Bounds on Be₂Li⁹⁺ (line, R = 0.8 bohr) carried over from other molecules

Two electrons move in the continuum around fixed nuclei: Be(1), Be(2) and Li lie on a line in that order, with spacing R, where R = 0.8. In atomic units Ĥ = h₁ + h₂ + 1/r₁₂, with h = −∇²/2 − 4/r_Be(1) − 4/r_Be(2) − 3/r_Li. Energies omit the nuclear repulsion, 12/0.8 + 16/0.8 + 12/1.6 = 42.5. The point group is C∞v, of whose rotations about the z axis only multiples of 45° are used to sort the states. How well do certified results for other charges and sizes bound the energy E of its lowest singlet and triplet, with no new integral?

Bounds are rounded outwards (lower ones down, upper ones up), with L/κ and its weighted sum rounded down and the cost of missing charge up. Percentages come from the printed numbers.

Let another molecule have the certified lower bound L, and fit on some of these centres when enlarged κ times. Scaling gives κT − ΣZ/r + 1/r₁₂ ≥ L/κ with its charges Z, where T is the kinetic energy. From a library of solved molecules of comparable charge and size, a linear program picks some, with weights w that use no more repulsion than Ĥ has (Σw ≤ 1), and leave a share t = 1 − Σwκ ≥ 0 of T. If charges totalling z are missing once w is rounded down, they and tT are bounded like a hydrogenic atom, which costs z²/t for singlets and 5z²/(8t) for triplets. Then E is at least Σ wL/κ less that cost. Each row names a molecule, its charges and the centres that it is put on, and κ is the first two centres' distance here over that in the molecule (rounded up if irrational).

singlets of diatomics | L | κ | Z at Be(1) | Z at Be(2) | Z at Li | L/κ | w
Be₂⁶⁺ (4, 4) on Be(1), Be(2) | −23.854 | 0.8/1 = 0.8 | 4 | 4 | 0 | −29.818 | 5/14
C₂¹⁰⁺ (6, 6) on Be(1), Be(2) | −50.861 | 0.8/0.8 = 1 | 6 | 6 | 0 | −50.861 | 5/28
C₂¹⁰⁺ (6, 6) on Be(2), Li | −50.861 | 0.8/0.8 = 1 | 0 | 6 | 6 | −50.861 | 0.25
C₂¹⁰⁺ (6, 6) on Be(1), Li | −43.354 | 1.6/1.5 = 16/15 | 6 | 0 | 6 | −40.645 | 3/28
O₂¹⁴⁺ (8, 8) on Be(1), Li | −79.077 | 1.6/1 = 1.6 | 8 | 0 | 8 | −49.424 | 3/28
weighted sum |  | 1 | 4 | 4 | 3 | −42.0972 | 1

No charge is missing, so E ≥ −42.0972.

singlets of up to three centres | L | κ | Z at Be(1) | Z at Be(2) | Z at Li | L/κ | w
Be₂H⁷⁺ (4, 4, 1) on Be(1), Be(2), Li | −28.183 | 0.8/0.8 = 1 | 4 | 4 | 1 | −28.183 | 1/3
Be₃¹⁰⁺ (4, 4, 4) on Be(1), Be(2), Li | −34.876 | 0.8/0.8 = 1 | 4 | 4 | 4 | −34.876 | 2/3
weighted sum |  | 1 | 4 | 4 | 3 | −32.6450 | 1

No charge is missing, so E ≥ −32.6450. From above, the library's best singlet trial function for this shape, that of Li₂He⁶⁺ (3, 3, 2) on Be(1), Be(2), Li, with κ = 0.8, has T ≤ 8.055, 1/r₁₂ ≤ 1.386 and Σ1/r ≥ 3.306 at Be(1), 4.691 at Be(2) and 1.734 at Li, so E ≤ 8.055/0.8² + (1.386 − 4·3.306 − 4·4.691 − 3·1.734)/0.8 ≤ −32.169.

triplets of diatomics | L | κ | Z at Be(1) | Z at Be(2) | Z at Li | L/κ | w
NeO¹⁶⁺ (10, 8) on Be(2), Be(1) | −122.854 | 0.8/0.4 = 2 | 8 | 10 | 0 | −61.427 | 0.022
BeLi⁵⁺ (4, 3) on Be(2), Be(1) | −17.246 | 0.8/1.25 = 0.64 | 3 | 4 | 0 | −26.947 | 0.153
BeLi⁵⁺ (4, 3) on Be(2), Li | −17.246 | 0.8/1.25 = 0.64 | 0 | 4 | 3 | −26.947 | 0.43
O₂¹⁴⁺ (8, 8) on Be(1), Be(2) | −88.981 | 0.8/0.6 = 4/3 | 8 | 8 | 0 | −66.736 | 0.18
FO¹⁵⁺ (9, 8) on Be(1), Li | −88.557 | 1.6/1 = 1.6 | 9 | 0 | 8 | −55.349 | 0.213
weighted sum |  | 0.99792 | 3.992 | 3.992 | 2.994 | −40.8634 | 0.998

With z = 0.008 + 0.008 + 0.006 and t = 0.00208, E ≥ −40.8634 − 0.1455 = −41.0089.

triplets of up to three centres | L | κ | Z at Be(1) | Z at Be(2) | Z at Li | L/κ | w
Be₂H⁷⁺ (4, 4, 1) on Be(1), Be(2), Li | −26.035 | 0.8/0.8 = 1 | 4 | 4 | 1 | −26.035 | 1/3
Be₃¹⁰⁺ (4, 4, 4) on Be(1), Be(2), Li | −32.951 | 0.8/0.8 = 1 | 4 | 4 | 4 | −32.951 | 2/3
weighted sum |  | 1 | 4 | 4 | 3 | −30.6457 | 1

No charge is missing, so E ≥ −30.6457. From above, the library's best triplet trial function for this shape, that of Li₂He⁶⁺ (3, 3, 2) on Be(1), Be(2), Li, with κ = 0.8, has T ≤ 9.898, 1/r₁₂ ≤ 0.893 and Σ1/r ≥ 3.970 at Be(1), 4.025 at Be(2) and 1.766 at Li, so E ≤ 9.898/0.8² + (0.893 − 4·3.970 − 4·4.025 − 3·1.766)/0.8 ≤ −30.015.

Solving this system directly shows the losses. In brackets is each bound's distance from the direct upper bound, relative to the ionization energy (the ion's ground energy, from a separate trial function, less this level's upper bound: −17.154 + 32.272 = 15.118 for ¹Σ⁺, −17.154 + 30.089 = 12.935 for ³Σ⁺):

spin | direct enclosure | direct, without electron repulsion | carried lower bounds | carried upper bound
singlet | [−32.272529, −32.272204] | −34.316 (14%) | −42.0972 (65%), −32.6450 (2.5%) | −32.169 (0.68%)
triplet | [−30.089952, −30.089707] | −31.257 (9.0%) | −41.0089 (84%), −30.6457 (4.3%) | −30.015 (0.58%)

The carried bounds alone put the triplet at least 1.5233 above the singlet.